Moment hierarchy for the spin-1/2 Heisenberg model on the ruby lattice, J = (1, 1)

Spins 1/2 sit on the infinite ruby lattice (3.4.6.4). Its 2D cell has six sites (A1 to A6), and A4(0,1) is A4 shifted by (0,1) cells. Each cell's twelve bonds form two symmetry classes:
class 1, J₁ = 1: A1–A3, A1–A6, A2–A4, A2–A5, A3–A6, A4–A5 (making triangles)
class 2, J₂ = 1: A1–A2, A1–A4(0,1), A2–A3(−1,0), A3–A5(0,1), A4–A6(−1,0), A5–A6 (making hexagons)
H = Σ J Sᵢ·Sⱼ counts each bond once, with ħ = 1. Bound the ground-state energy per site, e.

Bounds and proved ranges are rounded outwards (lower ends down, upper ends up), and a tiny safety margin can shift even round values. Gaps and percentages come from the printed numbers.

Let c₁, c₂ be the means of ⟨S·S⟩ over each class. Then e = c₁ + c₂. Squares give a first bound. Their four-spin terms cancel by S×S = iS, and an unbonded pair is given its extreme S·S.
Let S be A1's spin, and L₁ the sum over A3, A6 and L₂ the sum over A2, A4(0,1). For U = −2.5 S − 0.4 L₁ − 0.5 L₂ + iS×(0.8 L₁ + L₂) and V = 1.3 + S·(0.8 L₁ + L₂),
  0 ≤ U†·U + V² = 6.3775 + 6.8 S·L₁ + 8.1 S·L₂ + 0.64 L₁² + 1.6 L₁·L₂ + L₂².
On average S·L₁ = 2c₁, S·L₂ = 2c₂, L₁² = 1.5 + 2c₁, L₁·L₂ ≤ 1 and L₂² ≤ 2, so 14.88 c₁ + 16.2 c₂ ≥ −10.9375.
Multiplying by 5/81 gives e ≥ −0.67516 + R, with the remainder R = 0.08149 c₁ (rounded away from zero). Since c₁ ≥ −3/4, R ≥ −0.06112. So e ≥ −0.7363.

Any state bounds e from above. These repeat a unit along the given cell vectors, perhaps with commuting or disjoint gates on top, so that interval arithmetic can evaluate them on the infinite lattice.
optimized unit | repeated by | e ≤
18 unentangled spins | (1,1) (1,−2) | −0.375 + 10⁻⁶
18 spins with 36 commuting gates exp(−iθSᶻSᶻ), one a bond, in local axes | (1,1) (1,−2) | −0.5149
one 12-site and one 6-site cluster | (1,1) (1,−2) | −0.4870
one 12-site and one 6-site cluster joined by four 4-site gates | (1,1) (1,−2) | −0.5363

The matrix ⟨P†Q⟩ over any list of operators is positive semidefinite in every state. A ground state averaged over symmetries keeps its energy, so entries can be equated under translations and 12 point operations, and many vanish or coincide by spin symmetries and time reversal. Optimizing over the remaining entries, or moments, is a semidefinite program, whose dual certificate is verified in interval arithmetic. The list is centred on A1, with 1 included, and reach is the sum of an operator's sites' distances from the centre, in bonds. For example, with A1, A3, A2 as sites 0 to 2, the matrix's real part, summed over components, includes
P \ Q | S₀ | S₁ | S₂ | iS₀×S₁ | iS₀×S₂
S₀ | 3/4 | c₁ | c₂ | −c₁ | −c₂
S₁ | c₁ | 3/4 | ⟨S₁·S₂⟩ | c₁ | 0
S₂ | c₂ | ⟨S₁·S₂⟩ | 3/4 | 0 | c₂
iS₀×S₁ | −c₁ | c₁ | 0 | 3/8 − (1/2)c₁ | (1/2)⟨S₁·S₂⟩
iS₀×S₂ | −c₂ | 0 | c₂ | (1/2)⟨S₁·S₂⟩ | 3/8 − (1/2)c₂

rung | operators added (how many) | moments | e ≥ | relative gap to −0.5363 | uncertified c₁, c₂ | seconds
1 | Sᵢ to reach 1 (5) | 5 | −1.1251 | 110% | −0.38, −0.75 | <0.1
2 | Sᵢ to reach 5 (61) | 73 | −1.1251 | 110% | −0.38, −0.75 | <0.1
3 | Sᵢ·Sⱼ on bonds to reach 6 (38) | 147 | −0.8006 | 49% | −0.25, −0.55 | <0.1
4 | Sᵢ×Sⱼ on bonds to reach 8 (67) | 418 | −0.6172 | 15% | −0.22, −0.40 | 0.3
5 | rank-2 SᵢSⱼ on bonds to reach 6 (38) | 418 | −0.6172 | 15% | −0.22, −0.40 | 0.3
6 | products of spins two steps apart to reach 3 (57) | 936 | −0.6117 | 14% | −0.21, −0.40 | 1
7 | three-spin products to reach 3 (64) | 1394 | −0.5919 | 10% | −0.19, −0.40 | 2
8 | Sᵢ·Sⱼ on bonds to reach 10 (104); Sᵢ×Sⱼ on bonds to reach 12 (148); rank-2 SᵢSⱼ on bonds to reach 10 (104); products of spins two steps apart to reach 7 (306); three-spin products to reach 6 (208) | 6998 | −0.5866 | 9.4% | −0.19, −0.40 | 120
Rank 2 is the symmetric traceless part of the tensor product, and pairs two steps apart get all three products. Three-spin products live on connected triples, as Sᵢ(Sⱼ·Sₖ) and Sᵢ·(Sⱼ×Sₖ). The levels of a two-arm star require 2c₂ ≥ −1, but rungs 1, 2 and 3 have −1.50, −1.50 and −1.10. Rung 4 has −0.80.

Starting from rung 7's −0.5919, each group of operators is either dropped or extended by one shell, and the extensions' gains were used to choose rung 8:
operators | e ≥ if dropped | next reach (how many) | moments | e ≥ if extended
Sᵢ | −0.5974 | 6 (85) | 1643 | −0.5918
Sᵢ·Sⱼ on bonds | −0.5923 | 7 (62) | 1499 | −0.5913
Sᵢ×Sⱼ on bonds | −0.5999 | 9 (97) | 1668 | −0.5913
rank-2 SᵢSⱼ on bonds | −0.5919 | 7 (62) | 1499 | −0.5919
products of spins two steps apart | −0.5934 | 4 (126) | 1893 | −0.5904
three-spin products | −0.6117 | 4 (88) | 1635 | −0.5913
Dropping three-spin products costs most, 0.0198 or 36% of that rung's gap. Of the extensions that were run, that of products of spins two steps apart gains most, 0.0015 or 2.7% of that rung's gap. Adding Sᵢ·Sⱼ on bonds gained 0.3245 at first, but only 0.0004 of that is lost by dropping them now.

Rung 8 raises the −0.7363 worked out above to −0.5866, with a separate certificate that isn't printed. So −0.5866 ≤ e ≤ −0.5363, which is 0.1613 to 0.2116 below the unentangled state's −0.375. Diagonalizing 18 sites with periods (1,1) (1,−2) gives an uncertified −0.5834. Minimizing and maximizing a mean under rung 7 and e ≤ −0.5363 bounds it too.
symmetry-averaged mean | rung 8, uncertified | best trial state | proved range
c₁ | −0.186 | −0.164 | −0.247 to −0.075
c₂ | −0.401 | −0.373 | −0.461 to −0.289
S·S on A1–A5 (2 steps) | 0.117 | not run | 0.010 to 0.190
S·S on A1–A4 (2 steps) | 0.089 | not run | −0.043 to 0.141
S·S on A1–A5(1,0) (3 steps) | −0.151 | not run | ≥ −0.387
S·S on A1–A5(−1,1) (3 steps) | −0.181 | not run | −0.403 to 0.113
S·S on A1–A2(1,−1) (4 steps) | 0.075 | not run | not run

At other values of the spin S, rung 7 and a state with commuting gates, its repeating unit and angles chosen afresh for each row, give these bounds, beside the rung's uncertified means, all divided by S²:
S | e/S² ≥ | e/S² ≤ | relative gap | c₁ | c₂ | S·S on A1–A5
1 | −1.9250 | −1.7667 | 9.0% | −0.65 | −1.28 | 0.50
3/2 | −1.7736 | −1.6750 | 5.9% | −0.60 | −1.18 | 0.50
2 | −1.7007 | −1.6302 | 4.3% | −0.57 | −1.13 | 0.50
5/2 | −1.6581 | −1.6036 | 3.4% | −0.56 | −1.10 | 0.50
3 | −1.6303 | −1.5860 | 2.8% | −0.55 | −1.08 | 0.50